Testing six moments of three qubits

X, Y, Z are Pauli matrices. Does any state have these means?
  (a) ⟨X₃⟩ = −0.4, ⟨Z₃⟩ = 0.5, ⟨Z₁X₂⟩ = 0.7, ⟨Z₁Z₂⟩ = 0, ⟨Z₁Z₂X₃⟩ = 0.4, ⟨Z₁Z₂Z₃⟩ = 0.7
  (b) ⟨X₃⟩ = −1, ⟨Z₃⟩ = 0.2, ⟨Z₁X₂⟩ = −0.4, ⟨Z₁Z₂⟩ = 0.6, ⟨Z₁Z₂X₃⟩ = −0.8, ⟨Z₁Z₂Z₃⟩ = 0
  (c) ⟨X₃⟩ = −0.7, ⟨Z₃⟩ = 0.3, ⟨Z₁X₂⟩ = 0.7, ⟨Z₁Z₂⟩ = 0.3, ⟨Z₁Z₂X₃⟩ = −0.5, ⟨Z₁Z₂Z₃⟩ = 0
  (d) ⟨X₃⟩ = −0.2, ⟨Z₃⟩ = 0.6, ⟨Z₁X₂⟩ = 0.8, ⟨Z₁Z₂⟩ = 0.1, ⟨Z₁Z₂X₃⟩ = −0.5, ⟨Z₁Z₂Z₃⟩ = −0.4

(a) For A = x₁ + x₂·Z₁Z₂ + x₃·iY₂ + x₄·X₃ + x₅·Z₃ with real x, every state has ⟨A†A⟩ = xᵀMx ≥ 0. Here Mᵢⱼ is the real part of ⟨Oᵢ†Oⱼ⟩, for the operators O in A:
  M₁₁ = 1; M₁₂ = ⟨Z₁Z₂⟩; M₁₃ = 0; M₁₄ = ⟨X₃⟩; M₁₅ = ⟨Z₃⟩
  M₂₂ = 1; M₂₃ = ⟨Z₁X₂⟩; M₂₄ = ⟨Z₁Z₂X₃⟩; M₂₅ = ⟨Z₁Z₂Z₃⟩
  M₃₃ = 1; M₃₄ = 0; M₃₅ = 0
  M₄₄ = 1; M₄₅ = 0
  M₅₅ = 1
With the given numbers, M = [[1, 0, 0, −0.4, 0.5], [0, 1, 0.7, 0.4, 0.7], [0, 0.7, 1, 0, 0], [−0.4, 0.4, 0, 1, 0], [0.5, 0.7, 0, 0, 1]]. No principal 2 × 2 minor is negative. Completing squares,
  10xᵀMx = (1/10)(7x₂ + 10x₃)² + (2/5)(−2x₁ + 2x₂ + 5x₄)² + (1/10)(5x₁ + 7x₂ + 10x₅)² + (1/590)(59x₁ − 19x₂)² − (1187/590)x₂².

The squared forms are independent, so a negative coefficient makes xᵀMx negative for some x, and no state has these means. For example, A = 1 + 3Z₁Z₂ − 2iY₂ − X₃ − 2Z₃ demands 19 + 6⟨Z₁Z₂⟩ − 2⟨X₃⟩ − 4⟨Z₃⟩ − 12⟨Z₁X₂⟩ − 6⟨Z₁Z₂X₃⟩ − 12⟨Z₁Z₂Z₃⟩ ≥ 0, but 19 − 2·(−0.4) − 4·0.5 − 12·0.7 − 6·0.4 − 12·0.7 = −1.4.

(b) With the given numbers, M = [[1, 0.6, 0, −1, 0.2], [0.6, 1, −0.4, −0.8, 0], [0, −0.4, 1, 0, 0], [−1, −0.8, 0, 1, 0], [0.2, 0, 0, 0, 1]]. Completing squares,
  5xᵀMx = (1/5)(−2x₂ + 5x₃)² + (1/5)(x₁ + 5x₅)² + (1/5)(−5x₁ − 4x₂ + 5x₄)² + (−x₁ + x₂)² − (6/5)x₁².

No state has these means: A = 2 + Z₁Z₂ + 3X₃ demands 14 + 4⟨Z₁Z₂⟩ + 12⟨X₃⟩ + 6⟨Z₁Z₂X₃⟩ ≥ 0, but 14 + 4·0.6 + 12·(−1) + 6·(−0.8) = −0.4.

(c) With the given numbers, M = [[1, 0.3, 0, −0.7, 0.3], [0.3, 1, 0.7, −0.5, 0], [0, 0.7, 1, 0, 0], [−0.7, −0.5, 0, 1, 0], [0.3, 0, 0, 0, 1]]. Completing squares,
  10xᵀMx = (1/10)(7x₂ + 10x₃)² + (1/10)(3x₁ + 10x₅)² + (1/10)(−7x₁ − 5x₂ + 10x₄)² + (1/260)(−5x₁ + 26x₂)² + (1067/260)x₁².

No square has a negative coefficient, which proves nothing by itself. But the means are those of 2|↑↑↑⟩ − 2|↑↑↓⟩ + 2|↑↓↑⟩ − |↑↓↓⟩ − |↓↑↑⟩ − |↓↑↓⟩ + 2|↓↓↑⟩ − |↓↓↓⟩ (with Z = 1 on ↑), of squared norm 20.

(d) With the given numbers, M = [[1, 0.1, 0, −0.2, 0.6], [0.1, 1, 0.8, −0.5, −0.4], [0, 0.8, 1, 0, 0], [−0.2, −0.5, 0, 1, 0], [0.6, −0.4, 0, 0, 1]]. Completing squares,
  10xᵀMx = (2/5)(4x₂ + 5x₃)² + (2/5)(3x₁ − 2x₂ + 5x₅)² + (1/50)(17x₁ + 10x₂ − 25x₄)² + (1/1550)(31x₁ + 325x₄)² − (2190/31)x₄².

No state has these means: A = 1 − 2Z₁Z₂ + 2iY₂ − X₃ − Z₃ demands 11 − 4⟨Z₁Z₂⟩ − 2⟨X₃⟩ − 2⟨Z₃⟩ − 8⟨Z₁X₂⟩ + 4⟨Z₁Z₂X₃⟩ + 4⟨Z₁Z₂Z₃⟩ ≥ 0, but 11 − 4·0.1 − 2·(−0.2) − 2·0.6 − 8·0.8 + 4·(−0.5) + 4·(−0.4) = −0.2.